The ground-state spin of spins 2 on a heptagonal bipyramid

All 9 sites have spin s = 2. H = Σ J Sᵢ·Sⱼ over 21 bonds:
J = 1 on the path 1–2–…–8, 1–7, 1–8, 1–9, 2–8, 2–9, 3–8, 3–9, 4–8, 4–9, 5–8, 5–9, 6–8, 6–9, 7–9
Without diagonalizing, which total spin from 0 to 18 has the least energy E(S)? M is the total Sᶻ.

Bounds are rounded outwards (lower ones down, upper ones up). Differences and the percentage come from the printed bounds.

Lieb–Mattis fails on the loop 1–2–8–1, with its 3 antiferromagnetic bonds. A best collinear state turns 2, 3, 5, 7 down and frustrates 1–8, 1–9, 2–3, 4–8, 4–9, 6–8, 6–9, for an energy −84 + 2×28 = −28 and |M| = 2. Others tie with it at |M| = 6 and 10.

S(A) sums the spins on the sites A, and a ⊗ b → c gives the sizes of two spins and of their sum. In a coupled state Sᵢ acts as gᵢS(A) (projection theorem), with g = 1 at first. Joining A to B adds the energy K times the product S(A)·S(B), where K = Σ J gᵢgⱼ over the bonds between them:
  Align S(1,4,6) to 6: g = 1/3.
  Align S(3,5,7) to 6: g = 1/3.
  Align S(8,9) to 4: g = 1/2.
  S(1,4,6) with S(3,5,7), 6 ⊗ 6 → 5: product (30 − 42 − 42)/2 = −27, K = 5×1×(1/3)×(1/3) = 5/9, energy −15; g scales by 1/2 and 1/2.
  S(1,3…7) with S₂, 5 ⊗ 2 → 7: product (56 − 30 − 6)/2 = 10, K = 2×1×(1/6) = 1/3, energy 10/3; g scales by (30 + 10)/56 = 5/7 and 2/7.
  S(1…7) with S(8,9), 7 ⊗ 4 → 3: product (12 − 56 − 20)/2 = −32, K = 12×1×(5/42)×(1/2) + 2×1×(2/7)×(1/2) = 1, energy −32.
So min E ≤ −15 + 10/3 − 32 = −131/3, with S = 3. A matrix-product state certifies E(2) ≤ −46.805. Any sector with a lower bound above that is out.

Split H − (56/11)M into solvable pieces and their symmetry images, whose minima add up to a lower bound. M′ is a piece's own M:
  (3/11) S₁·S₂ − (12/11)M′ is least at 2 ⊗ 2 → 3: (3/11)×0 − (12/11)×3 = −36/11; likewise S₁·S₇, S₂·S₃, S₃·S₄, S₄·S₅, S₅·S₆ and S₆·S₇
  (2/11) S(1,2,8)² − (8/11)M′ is least at spin 1: (2/11)×2 − (8/11)×1 = −4/11 [14 images]
  (3/11) S(8,9)·S(1…7) is least at 4 ⊗ 14 → 10: (3/11)×(−60) = −180/11
Bonds in several pieces get their full J: 2×4/11 + 3/11 = 1 on 1–2, 1–8 (and bonds equivalent by symmetry). The pieces' fields total 2×12/11 + 4×8/11 = 56/11 on 1…7; 7×8/11 = 56/11 on 8, 9. Subtract the squares' s(s+1) terms, 504/11. The sum is −7×36/11 − 14×4/11 − 180/11 − 504/11 = −992/11, so at M = S, E(S) ≥ −992/11 + (56/11)S. That reaches −46.805 at S ≈ 8.52, and excludes S ≥ 9.

A moment bound minimizes ⟨H⟩ requiring only ⟨O†O⟩ ≥ 0 for spin polynomials O of a given degree (at degree 3, scalars and vectors on connected sites), and that S² acts as S(S+1) in the moments used. Optimality adds two facts about a sector's lowest state: ⟨[H, Sᵢ·Sⱼ×Sₖ]⟩ = 0, and ⟨[O, [H, O]]⟩ ≥ 0 for O = Σ c Sᵢ·Sⱼ. Certified bounds on E(S) (costs are for S = 2), with a dash where one wasn't run:
S | multiplets | degree 1 (5 moments, <0.1 s) ≥ | degree 2 (54, <0.1 s) ≥ | + optimality (54, 0.1 s) ≥ | + degree 3 (348, 1 s) ≥ | trial ≤
0 | 4600 | −55.324 | −46.493 | – | – | –
1 | 13,140 | −57.946 | −47.672 | −47.431 | −46.648 | −46.282
2 | 19,845 | −59.177 | −48.216 | −47.965 | −47.207 | −46.805
3 | 23,940 | −59.818 | −48.169 | −47.928 | −47.217 | −46.803
4 | 25,200 | −59.902 | −47.547 | −47.324 | −46.679 | –
5 | 23,925 | −59.436 | −46.356 | – | – | –
6 | 20,796 | −58.423 | −44.600 | – | – | –
7 | 16,668 | −56.865 | −42.282 | – | – | –
8 | 12,356 | −54.762 | −39.407 | – | – | –
The spins not listed are already excluded.

Degree 1 removes none; degree 2 removes S = 0 and 5 to 8; optimality removes none; degree 3 removes S = 1 and 4. E(2) is enclosed to 0.402 (0.86% of 46.805). The bounds don't decide between S = 2 and 3. The trial energy for S = 3 is 0.002 above that for 2, and E(3) is enclosed to 0.414.

Uncertified mean ⟨Sᶻᵢ⟩ at M = S = 2 in the last relaxation (trial state in brackets): 0.67 (0.67) on {1…7}, −1.33 (−1.33) on {8,9}. Over all sites they add up to M, apart from rounding.